The mixture A₆B in a two-dimensional trap, with Gaussian forces

Six bosons A of mass 1 and one particle B of mass 6 move in ℝ², each with p²/2m + ½mx² (ħ = ω = 1). A pair at distance r has V = 0 for AA and V = 0.2 exp(−r²/4) for AB. E is the ground-state energy.

Bounds, including those on the pairs' levels, are rounded outwards (lower ones down, upper ones up). The gap and percentages come from the printed numbers.

The total mass is 6 + 6 = 12. Post's identity makes H − 1 a sum of pair terms ½wp² + ½kr² + V, with k = mm′/12 and w = (m + m′)²/(12mm′). Bazley's projection certifies their levels.
pair | number | k | w | √(wk) | first order | level ≥
AA | 15 | 1/12 | 1/3 | 0.16667 | 0.1667 + 0 | 0.1666
AB | 6 | 1/2 | 49/72 | 0.5833 | 0.5833 + 0.1548 | 0.7370
So E ≥ 1 + 15 × 0.1666 + 6 × 0.7370 = 7.9210.

The internal kinetic energy of A₆ can be reshared, since any normalized mix of pᵢ − P/N, pⱼ − P′/N′ and two species' relative momentum is conjugate to r, with P and P′ their total momenta. A share s from N bosons of total mass M gives like pairs w = 4s/M, and n unlike pairs √w = Σ√(s(N − 1)²/Mn) + √((M + M′)²/12MM′n). A gives 0.53 (was 1/2) to AA and 0.47 (was 1/2) to AB (0.17 s to optimize).
pair | w, rounded down | √(wk) | first order | level ≥
AA | 0.53 × 2/3 ≥ 0.35333 | 0.17159 | 0.1716 + 0 | 0.1715
AB | [√(0.47 × 25/36) + √(1/18)]² ≥ 0.65125 | 0.5706 | 0.5706 + 0.1556 | 0.7251
Now E ≥ 1 + 15 × 0.1715 + 6 × 0.7251 = 7.9231.

From above take exp(−½Σar²), with a = 0.083 for AA and 0.47 for AB. A pair has ⟨r²⟩ = R and ⟨exp(−r²/4)⟩ = (1 + R/4)^(−1), where R is its resistance in a network of conductances a. Modes within A have stiffness 6 × 0.083 + 1 × 0.47 = 0.968. Energies are rounded up.
pair | R | (1/2)a(1/m + 1/m′) | (1/2)kR | ⟨V⟩ | all such pairs
AA | 2/0.968 ≈ 2.066 | 0.08300 | 0.08609 | 0 | 2.53635
AB | (5/6)/0.968 + 1/2.820 ≈ 1.2155 | 0.27417 | 0.30388 | 0.15339 | 4.38864
With the centre of mass, E ≤ 7.9250.

So 7.9231 ≤ E ≤ 7.9250. The gap 0.0019 is 0.21% of the trial state's Σ|⟨V⟩| = 0.920, and resharing closed 53% of Post's. Gaussians of the unrounded widths overshoot the reshared levels by totals of 0.0014 for AA and 0.0004 for AB, leaving 0.0001 for the trial state's extra kinetic energy and rounding.

Changing only AB gives:
V for AB | A's share to AB | Post | reshared | upper
−0.2 exp(−r²/4) | 0.53 | 6.063 | 6.065 | 6.068
0.1 exp(−r²/4) | 0.48 | 7.461 | 7.462 | 7.464
0.4 exp(−r²/4) | 0.43 | 8.828 | 8.838 | 8.842